One electron on the bare nuclei of C₃H₃F₃O (SMILES C=C(O)C(F)(F)F)

The 10 nuclei of C₃H₃F₃O are fixed by this idealized Z-matrix, in bohr and degrees:
C1
C2 C1 2.55
O3 C2 2.65 C1 118
C4 C2 2.85 C1 124 O3 180
F5 C4 2.55 C2 111 C1 −120
F6 C4 2.55 C2 111 C1 120
F7 C4 2.55 C2 114 C1 0
H8 C1 2.05 C2 121 O3 0
H9 C1 2.05 C2 122 O3 180
H10 O3 1.85 C2 108 C1 180
One nonrelativistic electron in ℝ³ has H = −½Δ − Σ Zᵢ/rᵢ in atomic units. We enclose the deepest levels of this ion, C₃H₃F₃O⁵⁵⁺.

Bounds are rounded outwards (lower ones down, upper ones up). Percentages come from the printed numbers.

Near a nucleus Z, the other 9 attract by Φ + U₁ + U₂ + …, where the multipole Uₗ has the angular mean square (Mₗrˡ)²/(2l+1), so M₁ is the field. Its 1s level should be near e = −Z²/2 − Φ. Distances are shown rounded, but all sums use them unrounded.
O3: Φ = 6/4.46 + 6/2.65 + 6/4.72 + 2×9/5.54 + 9/6.94 + 1/4.88 + 1/6.36 + 1/1.85 ≈ 10.334, so e ≈ −42.334. The fields, 0.85 from C2, 0.30 from C1, 0.29 from F5, 0.29 from F6 and 5 more, combine to M₁ = 1.96; M₂ = 0.419 and M₃ = 0.171.
F5 and F6: Φ = 6/6.49 + 6/4.45 + 8/5.54 + 6/2.55 + 9/4.12 + 9/4.08 + 1/8.18 + 1/7.07 + 1/4.93 ≈ 10.925, so e ≈ −51.425. The fields at F5, 0.92 from C4, 0.54 from F7, 0.53 from F6, 0.30 from C2 and 5 more, combine to M₁ = 2.32; M₂ = 0.522 and M₃ = 0.146.
F7: Φ = 6/5.32 + 6/4.53 + 8/6.94 + 6/2.55 + 2×9/4.08 + 1/7.37 + 1/4.78 + 1/7.13 ≈ 10.854, so e ≈ −51.354. The fields, 0.92 from C4, 0.54 from F5, 0.54 from F6, 0.29 from C2 and 5 more, combine to M₁ = 2.31; M₂ = 0.525 and M₃ = 0.150.

Cutting space into disjoint balls and their exterior, with Neumann conditions, lowers every level. For a nucleus alone in a ball of radius d, the slopes of hydrogen's regular s and p solutions at Zd give floors, in units of Z²: F (d = 1) has its first two levels above −0.501×81 and −0.149×81; O (d = 0.7) has its first two levels above −0.503×64 and −0.181×64; C (d = 0.7) has no level under −0.522×36; H (d = 0.5) has no level under −3.056. In C4's ball the others attract by at most Σ Z/(distance − 0.7) ≈ 6/4.07 + 6/2.15 + 8/4.02 + 3×9/1.85 + 1/5.93 + 1/4.57 + 1/3.92, which rounds up to 21.5. The exterior's potential is harmonic, so it is lowest on some ball's surface. For each ball, here are that attraction, the floors under its first two levels, and the floor under the potential on its surface.
ball | others | first | second | surface
C1 | 13.6 | −32.4 | – | −22.2
C2 | 18.3 | −37.1 | – | −26.9
O3 | 12.7 | −44.9 | −24.3 | −24.2
C4 | 21.5 | −40.3 | – | −30.1
F5, F6 | 14.9 | −55.5 | −27.0 | −23.9
F7 | 14.8 | −55.4 | −26.9 | −23.8
H10 (the worst H) | 16.1 | −19.2 | – | −18.1
So at most 4 levels lie under ρ = −40.3, set by C4's first level, and the ground energy is at least −55.5, against −1568 for the united atom. The balls tried give no ρ a full hartree above the 1s levels of C, so those aren't enclosed.

With that count, Temple's lower bound lies about σ²/(−40.3 − e) under the energy of a trial function with variance σ². A plain 1s has σ² ≈ M₁²/Z² + 9M₂²/2Z⁴ + 45M₃²/Z⁶. The factor 1 + Σ Uₗ(1/(lZ²) + r/((l+1)Z)), over l ≤ L, cancels those multipoles and gains about 9M₁²/4Z⁴ + 15M₂²/2Z⁶ + 525M₃²/8Z⁸.
O3: σ² ≈ 1.96²/64 + 0.419²/910 + 0.171²/5825 ≈ 0.060, and with every remainder bounded it is at most 0.061, costing 0.061/2.03 = 0.030. Polarizing gains 0.0021 + 5.0×10⁻⁶ + 1.1×10⁻⁷, and leaves σ² ≤ 0.00032, 4.2×10⁻⁵, 3.5×10⁻⁵ for L = 1, 2, 3.
F5 and F6: σ² ≈ 2.32²/81 + 0.522²/1458 + 0.146²/11810 ≈ 0.067, and with every remainder bounded it is at most 0.067, costing 0.067/11.1 = 0.0060. Polarizing gains 0.0018 + 3.8×10⁻⁶ + 3.2×10⁻⁸, and leaves σ² ≤ 0.00031, 2.9×10⁻⁵, 2.6×10⁻⁵ for L = 1, 2, 3.
F7: σ² ≈ 2.31²/81 + 0.525²/1458 + 0.150²/11810 ≈ 0.066, and with every remainder bounded it is at most 0.066, costing 0.066/11.1 = 0.0059. Polarizing gains 0.0018 + 3.9×10⁻⁶ + 3.4×10⁻⁸, and leaves σ² ≤ 0.00031, 2.8×10⁻⁵, 2.5×10⁻⁵ for L = 1, 2, 3.

Lehmann's method treats the 4 functions together: if (H−λ)(H−ρ) is negative on the span of m of them, m levels lie between λ and ρ. Terms between sites are bounded by Cauchy–Schwarz. This and Ritz's upper bounds take 0.5 s of interval arithmetic. The table has each level's enclosure without polarization, its widths before rounding as L grows, and the best enclosure.
level | near | L=0 | widths at L=1, 2, 3 | best | width/Φ
1 | F5/F6 | [−51.4306, −51.4245] | 3×10⁻⁵, 2×10⁻⁶, 2×10⁻⁶ | [−51.426421, −51.426418] | 3×10⁻⁵%
2 | F5/F6 | [−51.4306, −51.4245] | 3×10⁻⁵, 2×10⁻⁶, 2×10⁻⁶ | [−51.426421, −51.426418] | 3×10⁻⁵%
3 | F7 | [−51.3604, −51.3544] | 3×10⁻⁵, 2×10⁻⁶, 2×10⁻⁶ | [−51.356249, −51.356247] | 2×10⁻⁵%
4 | O3 | [−42.364, −42.333] | 0.0002, 2×10⁻⁵, 1×10⁻⁵ | [−42.33567, −42.33564] | 0.0003%

F5 and F6, 4.12 apart, have an element of H − e of at most 2×10⁻⁹ between their functions. Levels 1 and 2 aren't resolved, and differ by at most 3.0×10⁻⁶. The F levels spread over at least 0.0701, from F5/F6 up to F7. To more digits O3's e is in [−42.3335257, −42.3335256], so level 4 lies between 0.00211 and 0.00215 below it. The balls' −55.5 was 7.9% too low.